An electron in a layer with image forces and an electric field: hypervirial bounds

In effective atomic units, H = −½ d²/dz² − 0.25/z + 0.1z acts in the 1D continuum region 0 < z < 6, with ψ = 0 on both walls. The 1/z term is the attraction to an image charge. The electric force is 0.1, towards the left wall. Use moments of the density to locate E, the second level, and its force on the wall at z = R = 6, meaning −∂E/∂R at fixed potential.

Bounds, including intermediate ones, are rounded outwards (lower ones down, upper ones up). Gaps come from the printed numbers.

With z = 6x and e = 72E, u = ψ obeys −u″ + Qu = eu, where Q = −3/x + (216/5)x. Let ∫u² dx = 1 and w = u′(1)². For g(0) = 0, the commutator with g∂ + ∂g gives ⟨Dg⟩ = g(1)w, where Dg = ½g‴ + 2(e − Q)g′ − Q′g. So
  g = x: w = 2e + 3⟨1/x⟩ − (648/5)⟨x⟩
  g = x²: w = 4e⟨x⟩ + 9 − 216⟨x²⟩
  g = x³: w = 6e⟨x²⟩ + 3 + 15⟨x⟩ − (1512/5)⟨x³⟩
  g = x⁴: w = 8e⟨x³⟩ + 12⟨x⟩ + 21⟨x²⟩ − (1944/5)⟨x⁴⟩
  g = x⁵: w = 10e⟨x⁴⟩ + 30⟨x²⟩ + 27⟨x³⟩ − (2376/5)⟨x⁵⟩
  g = x⁶: w = 12e⟨x⁵⟩ + 60⟨x³⟩ + 33⟨x⁴⟩ − (2808/5)⟨x⁶⟩
  g = x⁷: w = 14e⟨x⁶⟩ + 105⟨x⁴⟩ + 39⟨x⁵⟩ − 648⟨x⁷⟩
  g = x⁸: w = 16e⟨x⁷⟩ + 168⟨x⁵⟩ + 45⟨x⁶⟩ − (3672/5)⟨x⁸⟩
If Dg > 0 inside and g(1) ≤ 0, the two sides have opposite signs, so no level has that e. Dg is linear in e, so checking two energies excludes all between. The windows below are placed knowing the levels, from local-energy bounds.

g = x − 59x² + 398x³ − 1032x⁴ + 1298x⁵ − 804x⁶ + 198x⁷ has g(1) = 0 and
  x·Dg = e(2x − 236x² + 2388x³ − 8256x⁴ + 12980x⁵ − 9648x⁶ + 2772x⁷) + 3 + 663x − (32718/5)x² + 30012x³ − (667746/5)x⁴ + (1977498/5)x⁵ − (3045438/5)x⁶ + (2257632/5)x⁷ − 128304x⁸.
At e = 28 that is 3 + 719x − (65758/5)x² + 96876x³ − (1823586/5)x⁴ + (3794698/5)x⁵ − (4396158/5)x⁶ + (2645712/5)x⁷ − 128304x⁸, which stays above 0.38 on 0 < x < 1, coming closest near x = 0.47.
At e = 34 that is 3 + 731x − (72838/5)x² + 111204x³ − (2071266/5)x⁴ + (4184098/5)x⁵ − (4685598/5)x⁶ + (2728872/5)x⁷ − 128304x⁸, which stays above 0.11 on 0 < x < 1, coming closest near x = 0.75.
This excludes 28 ≤ e ≤ 34.

g = x − 20x² + 58x³ + 96x⁴ − 627x⁵ + 1010x⁶ − 702x⁷ + 184x⁸ has g(1) = 0 and
  x·Dg = e(2x − 80x² + 348x³ + 768x⁴ − 6270x⁵ + 12120x⁶ − 9828x⁷ + 2944x⁸) + 3 − 6x + (9462/5)x² − 12474x³ + (130659/5)x⁴ − (388524/5)x⁵ + (1507422/5)x⁶ − 558936x⁷ + 454896x⁸ − (675648/5)x⁹.
At e = 38 that is 3 + 70x − (5738/5)x² + 750x³ + (276579/5)x⁴ − (1579824/5)x⁵ + (3810222/5)x⁶ − 932400x⁷ + 566768x⁸ − (675648/5)x⁹, which stays above 0.53 on 0 < x < 1, coming closest near x = 0.52.
At e = 42 that is 3 + 78x − (7338/5)x² + 2142x³ + (291939/5)x⁴ − (1705224/5)x⁵ + (4052622/5)x⁶ − 971712x⁷ + 578544x⁸ − (675648/5)x⁹, which stays above 0.26 on 0 < x < 1, coming closest near x = 0.14.
This excludes 38 ≤ e ≤ 42.

Local-energy bounds show that the second level is the only one between e = 42 and 76, with the next Δ ≈ 48.0 higher. For each degree of g, linear programs extend chains of excluded windows inwards from those two values until the steps become small, each aimed part of the way to the known level and checked exactly. On what is left, any g with g(1) = 1 puts w between the extremes of Dg.
degree | new windows | e ≥ | e ≤ | gap/Δ | w ≥ | w ≤ | seconds
4 | 0 | 42 | 76 | 0.71 | – | – | 0.05
6 | 0 | 42 | 76 | 0.71 | – | – | 0.07
8 | 3 | 46 | 76 | 0.63 | – | – | 0.1
10 | 11 | 49.5 | 59.5 | 0.21 | 40 | 61 | 0.4
12 | 11 | 51.6 | 54.9 | 0.069 | 44.4 | 51.3 | 0.4
14 | 14 | 52.2 | 53.6 | 0.029 | 45.6 | 48.4 | 0.7
16 | 11 | 52.26 | 53.09 | 0.017 | 45.6 | 47.4 | 0.6
The best of these give 0.725 ≤ E ≤ 0.738, and the force w/(2R³) = w/432 lies between 0.1055 and 0.1098.

The eigenfunction has e ≈ 52.34, ⟨1/x⟩ ≈ 3.127, ⟨x⟩ ≈ 0.5267 and ⟨x²⟩ ≈ 0.3401 (uncertified), so the first relation reads w ≈ 104.68 + 9.38 − 68.26 ≈ 45.8.